Bosons at fillings 2/3, 2 and 10 of the lowest Landau level, with Yukawa repulsion and a contact force

Spinless bosons on the infinite plane are confined to the lowest Landau level, with ν particles per flux quantum. Lengths are in magnetic lengths. The pair potential is v(r) = 5 exp(−1.5r)/r, with transform v̂(k) = 5 × 2π/√(k² + 2.25). A contact force adds the pseudopotential V₀ = 1. We bound ε, the least interaction energy per particle less the uniform mean field, in this projected model.

Bounds are rounded outwards: lower ones and their terms down, and upper ones (the trial states' energies) up. Gaps and percentages come from the printed numbers.

The guiding centres Rⱼ have a structure factor s = ⟨|Σⱼ exp(ik·Rⱼ)|²⟩/N ≥ 0, averaged over angles and without the mean density's peak. Write x = k² and [f] = ∫s f exp(−x/2) dx. A particle has on average aₘ = 2ν − 2(−1)ᵐ + [Lₘ] ≥ 0 partners of relative angular momentum m, with Laguerre's Lₘ(x). The statistics make aₘ = 0 for odd m. With U = 1 + v̂/(4π), ε = ε₀ + [U]/2, where ε₀ = −½∫U exp(−x/2) dx = −2.290, rounded down. Since s ≥ 0, any W ≤ U has [W] ≤ [U]. A certificate is a W whose moment the constraints bound from below. Interval arithmetic proves each inequality for all x > 0.

ν = 2/3.
W = 2.13L₀ + 0.06L₁ = 2.19 − 0.06x ≤ U

x | 0.5 | 1 | 2 | 4 | 6 | 10 | 15
U | 2.508 | 2.387 | 2.213 | 2.000 | 1.870 | 1.714 | 1.602
W | 2.160 | 2.130 | 2.070 | 1.950 | 1.830 | 1.590 | 1.290

So [W] = 4.14 − 4.38ν + 2.13a₀, and ε ≥ −2.290 + 0.610 = −1.680.

ν = 2.
W = −0.33L₁ + 0.05L₃ = −0.28 + 0.18x + 0.15x²/2 − 0.05x³/6 ≤ U

x | 0.5 | 1 | 2 | 4 | 7.4 | 10 | 15
U | 2.508 | 2.387 | 2.213 | 2.000 | 1.805 | 1.714 | 1.602
W | −0.172 | −0.033 | 0.313 | 1.107 | 1.782 | 0.687 | −8.830

So [W] = 0.56 + 0.56ν, and ε ≥ −2.290 + 0.840 = −1.450.

ν = 10. Use the same certificate.

So [W] = 0.56 + 0.56ν, and ε ≥ −2.290 + 3.080 = 0.790.

From above, a condensate with one vortex in each cell of area 2π has ε = νΣU(G²) exp(−G²/2), over nonzero reciprocal vectors. The triangular lattice's first shells, of six each, have G² = 4π/√3 times 1, 3 and 4, where U = 1.811, 1.510 and 1.447. The table sums all shells, unrounded. Laughlin's 1/p state has aₘ = 0 for m < p, so its energy is at most the largest that the constraints then allow.

State | ν = 2/3 | ν = 2 | ν = 10
triangular vortex lattice | 0.20 | 0.58 | 2.89
square vortex lattice | 0.23 | 0.67 | 3.34
domains of Laughlin's 1/2 and a vortex lattice | −0.23 (lattice at ν = 1) | 1.09 (lattice at ν = 9/4) | –

Optimized lower bounds follow, first from the pair constraints up to a given m, and last with one group of them left out.

Constraints | ν = 2/3 | ν = 2 | ν = 10 | Time
s ≥ 0 alone | −2.29 | −2.29 | −2.29 | –
m ≤ 1 | −1.67 | −2.29 | −2.29 | 0.03 s
m ≤ 3 | −1.67 | −1.44 | 0.82 | 0.03 s
m ≤ 5 | −1.67 | −1.37 | 0.93 | 0.03 s
m ≤ 7 | −1.67 | −1.37 | 0.93 | 0.04 s
m ≤ 11 | −1.67 | −1.35 | 0.95 | 0.06 s
m ≤ 15 | −1.67 | −1.35 | 0.95 | 0.08 s
m ≤ 19 | −1.67 | −1.35 | 0.95 | 0.09 s
m ≤ 19 without the statistics' zeros | −1.67 | −2.29 | −2.29 | –
m ≤ 19 without aₘ ≥ 0 | −1.81 | −1.43 | 0.88 | –

With gaps relative to |ε₀|:
At ν = 2/3, −1.67 ≤ ε ≤ −0.23 (63%).
At ν = 2, −1.35 ≤ ε ≤ 0.58 (84%).
At ν = 10, 0.95 ≤ ε ≤ 2.89 (85%).

The first amplitudes at the relaxations' optima are uncertified, and 0 means under 0.0005.

m | 0 | 2 | 4 | 6
pseudopotential Vₘ | 2.42 | 0.0445 | 0.00649 | 0.00149
ν = 2/3: aₘ with pair constraints | 0 | 4.84 | 1.55 | 0
ν = 2: aₘ with pair constraints | 3.03 | 13.55 | 0 | 12.36
in the best trial state | 4.64 | 12.26 | 0 | 17.14
ν = 10: aₘ with pair constraints | 21.58 | 62.65 | 0 | 80.25
in the best trial state | 23.19 | 61.31 | 0 | 85.71